Grand potential of free fermions on the triakis triangular lattice at T = 1

The infinite triakis triangular lattice has sites A, B and C in each cell (r₁,r₂). The bonds are A–B, A–B(−1,0), A–B(0,−1), B–B(1,0), B–B(0,1), B–B(1,−1), B–C, B–C(−1,0), B–C(0,−1) and their translates, where a bare letter means cell 0. Spinless fermions hop with the one-particle matrix h, whose elements are −1 on every bond, at zero chemical potential. With Boltzmann's constant 1, bound W = −T ln 2 − Ω, where Ω is the grand potential per site.

Bounds are rounded outwards (lower ones down, upper ones up), and the gaps between them come from the printed numbers. The factor by which the site weights grow is rounded up to a multiple of 1/2.

Over h's eigenvalues ε, Ω = ⟨ε⟩/2 − T⟨ln 2cosh(ε/2T)⟩. So W is the mean of g(x) = ln cosh((1/2)√x) over the spectrum of x = h². As a sum of T ln(1 + x/ν²) over Matsubara frequencies ν, g has derivatives of alternating sign. The absolute entries of h map the site weights (2, 5, 2) to (15, 42, 15), at most 17/2 times as much, so x ≤ 289/4.

Summing the squares in a row of hᵏ gives the diagonal of h²ᵏ.
At A and C, h²: 3×1² = 3; h⁴: 3² + 9×2² + 15×1² = 60; h⁶: 3×20² + 3×10² + 6×7² + 4×6² + 6×5² + 3×4² + 12×3² + 9×2² + 18×1² = 2298.
At B, h²: 12×1² = 12; h⁴: 12² + 6×4² + 18×2² + 18×1² = 330; h⁶: 36² + 6×35² + 6×20² + 6×14² + 12×10² + 12×7² + 24×3² + 6×2² + 18×1² = 14268; h⁸: 330² + 6×218² + 6×128² + 6×106² + 6×92² + 6×84² + 12×59² + 12×34² + 12×27² + 6×20² + 6×18² + 12×14² + 12×6² + 24×4² + 12×3² + 18×1² = 724914.

For k = 0, 1, …, the moments mₖ = ⟨xᵏ⟩ begin 1, 6, 150, 6288, 315742, 17045116, 958125024, 55341013328. The means of (289/4 − x)xᵏ begin 265/4, 567/2, 9099/2, 138566, 11534487/2, 273384607.

A Gauss, Radau or Lobatto rule replaces the spectrum by a few weighted nodes with the same moments up to order K, fixing none, one or both ends of x's range as nodes. The others are the roots of a polynomial that is orthogonal under the weight which vanishes at those ends. The rule integrates a Hermite interpolant of g, whose remainder has one sign, so rules with a node at 0 give lower bounds and the others upper bounds.
K = 1: Lobatto gives (265/289) g(0) + (24/289) g(289/4), so W ≥ 0.295.
   Gauss gives g(6), so W ≤ 0.615.
K = 2: Radau gives (19/25) g(0) + (6/25) g(25), so W ≥ 0.435.
   Radau gives 0.9747 g(1134/265) + 0.02532 g(289/4) ≈ 0.449 + 0.090, so W ≤ 0.539.
K = 3: Lobatto gives 0.67244 g(0) + 0.31433 g(337/21) + 0.013228 g(289/4) ≈ 0 + 0.417 + 0.047, so W ≥ 0.464.
   Gauss, from the roots of 19x² − 898x + 2538, gives 0.9277 g(3.019) + 0.07231 g(44.24) ≈ 0.3133 + 0.1905, so W ≤ 0.504.
K = 4: Radau, from the roots of 1269x² − 79271x + 651863, gives 0.5624 g(0) + 0.39724 g(9.7428) + 0.04040 g(52.72) ≈ 0 + 0.3618 + 0.1187, so W ≥ 0.480.
   Radau, from the roots of x² − 35.69714x + 84.08511, gives 0.8962 g(2.536) + 0.096494 g(33.162) + 0.007304 g(289/4) ≈ 0.2583 + 0.2113 + 0.0260, so W ≤ 0.496.
K = 5: Lobatto, from the roots of x² − 54.053x + 378.66, gives 0.5231 g(0) + 0.4247 g(8.271) + 0.04850 g(45.78) + 0.003694 g(289/4) ≈ 0 + 0.3396 + 0.1305 + 0.0131, so W ≥ 0.4832.
   Gauss, from the roots of 1099761x³ − 84419748x² + 1307935505x − 2099947998, gives 0.81851 g(1.8126) + 0.15173 g(18.742) + 0.029758 g(56.207) ≈ 0.17294 + 0.22525 + 0.09094, so W ≤ 0.4892.

Gaps are relative to the last row's midpoint, W ≈ 0.485, and some odd K are skipped.
K | W ≥ | W ≤ | gap/W
6 | 0.4847 | 0.4873 | 0.54%
7 | 0.48504 | 0.48590 | 0.18%
8 | 0.48523 | 0.48560 | 0.076%
10 | 0.485320 | 0.485382 | 0.013%
12 | 0.485341 | 0.485353 | 0.0025%
14 | 0.4853452 | 0.4853475 | 0.00047%
16 | 0.48534598 | 0.48534644 | 9.5×10⁻⁵%
These rules and 20 exact moments took 0.2 s. The high-temperature series begins 3/4 − 25/32 + 131/60 − 383401/46080 ≈ −6.168, with growing terms. At K = 8, knowing only x ≤ 289/2 gives W ≤ 0.48576, and having no ceiling W ≤ 0.48590, which multiply the gap by 1.4 and 1.8.

Now reverse the hopping's sign on the A–B(0,−1) and B–B(0,1) bonds.
At A and C, h²: 3×1² = 3; h⁴: 3² + 3×2² + 15×1² = 36; h⁶: 14² + 12² + 10² + 8×3² + 12×2² + 34×1² = 594.
At B, h²: 12×1² = 12; h⁴: 12² + 14×2² + 18×1² = 218; h⁶: 2×27² + 4×23² + 2×14² + 2×12² + 2×10² + 6×6² + 4² + 20×3² + 14×2² + 34×1² = 4956.
The moments become 1, 6, 290/3, 2048, 153754/3, 1440076, …, first differing at m₂. With the same K for both models, it takes K = 4 to prove that this lowers Ω, by W ≥ 0.513 against the old bound, W ≤ 0.496.